Ising network of seven spins with a mode that reaches one spin

With Pauli matrices X, Y, Z, and no cut-off on the quanta, whose energy is the unit,
H = h + a†a + gV(a + a†), g = 2,
h = 0.25(X₁ + X₂ + X₃ + X₄ + X₅ + X₆ + X₇) + 0.5(Z₁Z₂ + Z₂Z₃ + Z₂Z₆ + Z₂Z₇ + Z₃Z₄ + Z₃Z₅ + Z₄Z₅),
V = X₂.
Enclose the lowest energy E.

Bounds are rounded outwards (lower ones down, upper ones up). Gaps come from the printed numbers.

h has the lowest level −3.126. With |A|² = A†A, dropping |a + gV|² leaves h − 4V² ≥ −7.126, where
V² = 1.
The bound ignores the commutators
C = [h, V] = i(Z₁Y₂ + Y₂Z₃ + Y₂Z₆ + Y₂Z₇),
D = [V, C] = −2(Z₁Z₂ + Z₂Z₃ + Z₂Z₆ + Z₂Z₇),
C†C = 4 + 2(Z₁Z₃ + Z₁Z₆ + Z₁Z₇ + Z₃Z₆ + Z₃Z₇ + Z₆Z₇).

Eigenstates have ⟨[H, Va]⟩ = ⟨(C − V)a − gV²⟩ = 0. Adding cg times this and its adjoint turns the square into |a + g(1 − c)V − gcC|², and leaves h − g²[(1 + c²)V² − c(1 − c)D + c²C†C]. Its lowest level, a lower bound on E for any c, is at least −6.628 at c = 0.02, −6.436 at 0.03, −6.202 at 0.05, −6.746 at 0.1 and −8.619 at 0.15 (near the best of eleven values tried, 50 ms in all). For c = 0.05 the operator is
h − 4.01V² + 0.19D − 0.01C†C = −4.05 + 0.25(X₁ + X₂ + X₃ + X₄ + X₅ + X₆ + X₇) + 0.12(Z₁Z₂ + Z₂Z₃ + Z₂Z₆ + Z₂Z₇) − 0.02(Z₁Z₃ + Z₁Z₆ + Z₁Z₇ + Z₃Z₆ + Z₃Z₇ + Z₆Z₇) + 0.5(Z₃Z₄ + Z₃Z₅ + Z₄Z₅).

The adiabatic bound works with the coordinate q = (a + a†)/2 instead. The zero-point energy of an oscillator of frequency κ gives a†a ≥ (1 − κ²)q² − (1 − κ)/2, and what is left can be minimized at each q. The lowest level of h + 4qV is concave in q, so it lies above its chords, and its slope is at most 4 in size. At q = −2.4, −2, …, 2.4 it is at least −11.23, −9.643, −8.063, −6.498, −4.976, −3.634, −3.126, −4.012, −5.443, −6.984, −8.555, −10.138, −11.727. With κ = 0.05 the worst piece is −2.223 − 3.9575q + 0.9975q² − 0.475, at q ≈ 1.984, so E ≥ −6.624. A finer and wider grid gives −6.623 at κ = 0.05, and a coherent state at q = 2 gives E ≤ −6.137.

Ritz gives −3.999 with 1 quantum, −4.693 with 2, −5.549 with 4, −6.085 with 8 and −6.1429934 with 16. From below, E ≥ x if every 128×128 pivot Fₙ = h + n − x − (n + 1)g²VFₙ₊₁⁻¹V is positive, where a completed square shows Fₙ ≥ n/2 for large n. With that and Ritz at 37 quanta, E is in [−6.1430031, −6.1430030] (0.9 s). Relative to the shift from h's level (≈ 3.02) the gaps are 33% (square), 2.0% (commutator) and 16% (adiabatic).

uncertified means | h | D | C†C
lowest level at c = 0 | −3.13 | 7.04 | 13.55
at c = 0.05 | −2.62 | 2.57 | 6.16
Ritz state, with ⟨a†a⟩ ≈ 3.9 | −2.22 | 0.63 | 5.03

As g varies, with the lower bounds on the left:
g | square | commutator (c) | adiabatic (κ) | E | coherent state
0.5 | −3.376 | −3.235 (0.15) | −3.302 (0.75) | [−3.194, −3.193] | −3.137
1 | −4.126 | −3.595 (0.15) | −3.790 (0.3) | [−3.487, −3.486] | −3.371
1.5 | −5.376 | −4.513 (0.1) | −4.915 (0.1) | [−4.463, −4.462] | −4.442
2 | −7.126 | −6.202 (0.05) | −6.623 (0.05) | [−6.144, −6.143] | −6.137
3 | −12.126 | −11.118 (0.03) | −11.599 (0.05) | [−11.103, −11.102] | −11.101
4 | −19.126 | −18.185 (0.02) | −18.589 (0) | [−18.089, −18.088] | −18.088